Cutting a C₂₁H₁₅ cation with four hexagons into fragments: lower bounds in the extended Hubbard model

The neutral parent is C₂₁H₁₅, with the SMILES C=Cc1ccccc1-c1cc2c3c(cccc3c1)C=C[CH]2. Its 21 carbons, numbered in that order, have one π orbital each, and the 24 bonds are 1–2–…–18, 19–20–21, 3–8, 9–18, 11–21, 12–17 and 13–19. The Hamiltonian is H = −t Σ hᵢⱼ + U Σ nᵢ↑nᵢ↓ + V Σ (nᵢ − 1)(nⱼ − 1), where hᵢⱼ = Σσ (c†ᵢσ cⱼσ + h.c.) hops along a bond. Here t = 1, U = 4 and V = 1 on the bonds, so energies are in units of t.

We bound E₀, the lowest energy of this finite lattice model with 20 π electrons, using interacting pieces of at most six atoms.

Bounds are rounded outwards (lower ones down, upper ones up). Gaps and percentages come from the printed numbers.

From above, the best determinant found, with Sᶻ = 1, gives −14.626 and a matrix-product state of bond dimension 300 gives E₀ ≤ −17.237, with a hopping energy of −25.4. For a lower bound, put xᵢ = nᵢ − 1 and qᵢ = xᵢ²/2. Since Σxᵢ = −1, the on-site terms equal 4Σqᵢ − 2, and any multiple μ(Σxᵢ + 1) can be subtracted. If H is cut into pieces, E₀ is at least the sum of their lowest eigenvalues, each taken over all electron numbers N and spins S (Anderson's bound).

Start with the bonds. Each term is shared equally among those of the 24 pieces that contain it. Here μ = −2.4, which leaves a constant of 0.4. Like pieces share a row.

piece | how many | N, S | energy ≥
−h₁₂ + 4q₁ + 2q₂ + 2.4x₁ + 1.2x₂ + x₁x₂ | 1 | 2, 0 | −1.363
−h₂₃ + 2q₂ + (4/3)q₃ + 1.2x₂ + 0.8x₃ + x₂x₃ | 11 | 2, 0 | −1.723
−h₃₈ + (4/3)(q₃ + q₈) + 0.8(x₃ + x₈) + x₃x₈ | 5 | 2, 0 | −1.841
−h₄₅ + 2(q₄ + q₅) + 1.2(x₄ + x₅) + x₄x₅ | 7 | 2, 0 | −1.562

So E₀ ≥ 0.4 − 1.363 − 11×1.723 − 5×1.841 − 7×1.562 = −40.055. The pieces' ground states disagree: ⟨q₂⟩ is 0.172 in {1, 2} but 0.216 in {2, 3} (the symmetry-averaged trial state has 0.125). Moving a little of a term to the piece where it contributes the higher energy raises the sum.

The next table tunes the shares, then adds a free-electron piece that spans the whole graph (its minimum is −Σ|one-electron levels|), and then lets overlapping pieces trade terms Sᵢ·Sⱼ, xᵢxⱼ and longer hops that cancel in the sum. Each entry has its own tuned μ. A piece that lies inside a larger one is dropped. A linking piece is a bond that those rings miss, with its neighbours if that makes at most six.

pieces | how many | atoms in each | equal | tuned | free piece | trades | gap/hopping energy | seconds
bonds | 24 | 2 | −39.99 | −39.56 | −26.46 | −26.46 | 36% | 4.5
stars (an atom and its neighbours) | 20 | 3–4 | −23.43 | −20.85 | −20.85 | −20.60 | 13% | 8.0
connected triples | 34 | 3 | −26.28 | −24.08 | −22.59 | −22.20 | 20% | 11
hexagons with linking pieces | 6 | 5–6 | −21.21 | −20.35 | −19.89 | −19.53 | 9.0% | 23
connected sets of four | 56 | 4 | −26.38 | −20.38 | −20.38 | −19.76 | 9.9% | 75
bonds with all their neighbours | 23 | 4–6 | −23.29 | −19.88 | −19.88 | −19.07 | 7.2% | 73

For the bonds with all their neighbours, the three steps remove 56%, 0% and 13% of the equal shares' gap.

Here is a whole certificate on the hexagons with linking pieces, with the shares from the column “free piece” rounded. Here μ = −1.1, which leaves a constant of −0.9. Copies are images under the symmetry (10↔18, 11↔17, 14↔19, 15↔20, 16↔21). A piece's slack is its mean in the symmetry-averaged trial state less its bound.

piece | copies | N, S | energy ≥ | slack
−(h₁₂ + h₂₃) − 0.4h₃₄ − 0.3h₃₈ + 4(q₁ + q₂) + 2.8q₃ + 0.4q₄ + 0.2q₈ + 1.1(x₁ + x₂) + 0.5x₃ + 0.1(x₄ + x₈) + x₁x₂ + x₂x₃ + 0.5x₃x₄ + 0.4x₃x₈ | 1 | 4, 0 | −2.099 | 0.252
−0.6(h₃₄ + h₇₈) − 0.3h₃₈ − (h₄₅ + h₅₆ + h₆₇) + 1.1q₃ + 3.6(q₄ + q₇) + 4(q₅ + q₆) + q₈ + 0.5(x₃ + x₈) + x₄ + x₇ + 1.1(x₅ + x₆) + 0.5x₃x₄ + 0.3x₃x₈ + x₄x₅ + x₅x₆ + x₆x₇ + 0.6x₇x₈ | 1 | 6, 0 | −3.407 | 0.194
−0.4(h₃₈ + h₇₈ + h₉,₁₀ + h₉,₁₈) − 0.9h₈₉ + 0.1q₃ + 0.4q₇ + 2.8q₈ + 3.3q₉ + 0.7(q₁₀ + q₁₈) + 0.1(x₃ + x₇) + 0.5x₈ + 0.6x₉ + 0.2(x₁₀ + x₁₈) + 0.3x₃x₈ + 0.4x₇x₈ + x₈x₉ + 0.6(x₉x₁₀ + x₉x₁₈) | 1 | 5, 1/2 | −1.818 | 0.408
−0.5(h₉,₁₀ + h₉,₁₈ + h₁₀,₁₁ + h₁₇,₁₈) − 0.3(h₁₁,₁₂ + h₁₂,₁₇) + 0.7q₉ + 3.3(q₁₀ + q₁₈) + 2.1(q₁₁ + q₁₇) + 1.4q₁₂ + 0.5(x₉ + x₁₁ + x₁₇) + 0.9(x₁₀ + x₁₈) + 0.3x₁₂ + 0.4(x₉x₁₀ + x₉x₁₈ + x₁₁x₁₂ + x₁₂x₁₇) + x₁₀x₁₁ + x₁₇x₁₈ | 1 | 6, 0 | −1.759 | 0.535
−0.2h₁₁,₁₂ − 0.6(h₁₁,₂₁ + h₁₃,₁₉) − 0.3h₁₂,₁₃ − (h₁₉,₂₀ + h₂₀,₂₁) + 1.9q₁₁ + 1.3q₁₂ + 2q₁₃ + 4(q₁₉ + q₂₀ + q₂₁) + 0.6(x₁₁ + x₁₃) + 0.4x₁₂ + 1.1(x₁₉ + x₂₀ + x₂₁) + 0.6x₁₁x₁₂ + x₁₁x₂₁ + x₁₃x₁₉ + x₁₉x₂₀ + x₂₀x₂₁ + 0.5x₁₂x₁₃ | 2 | 6, 0 | −2.591 | 0.381
−0.1(h₈₉ + h₉,₁₀ + h₉,₁₈) − 0.5(h₁₀,₁₁ + h₁₁,₁₂ + h₁₂,₁₇ + h₁₇,₁₈) − 0.4(h₁₁,₂₁ + h₁₂,₁₃ + h₁₃,₁₄ + h₁₃,₁₉ + h₁₆,₁₇) − 0.1x₁₃ | 1 | free | −4.813 | 0.588

So E₀ ≥ −0.9 − 2.099 − 3.407 − 1.818 − 1.759 − 2×2.591 − 4.813 = −19.978. The slacks of all copies add up to 2.739, which is this certificate's gap up to rounding, and 28% of that lies in the piece on {11, 12, 13, 19, 20, 21} and its image. The best entry in the table of all the cuts gives −19.07 ≤ E₀ ≤ −17.237.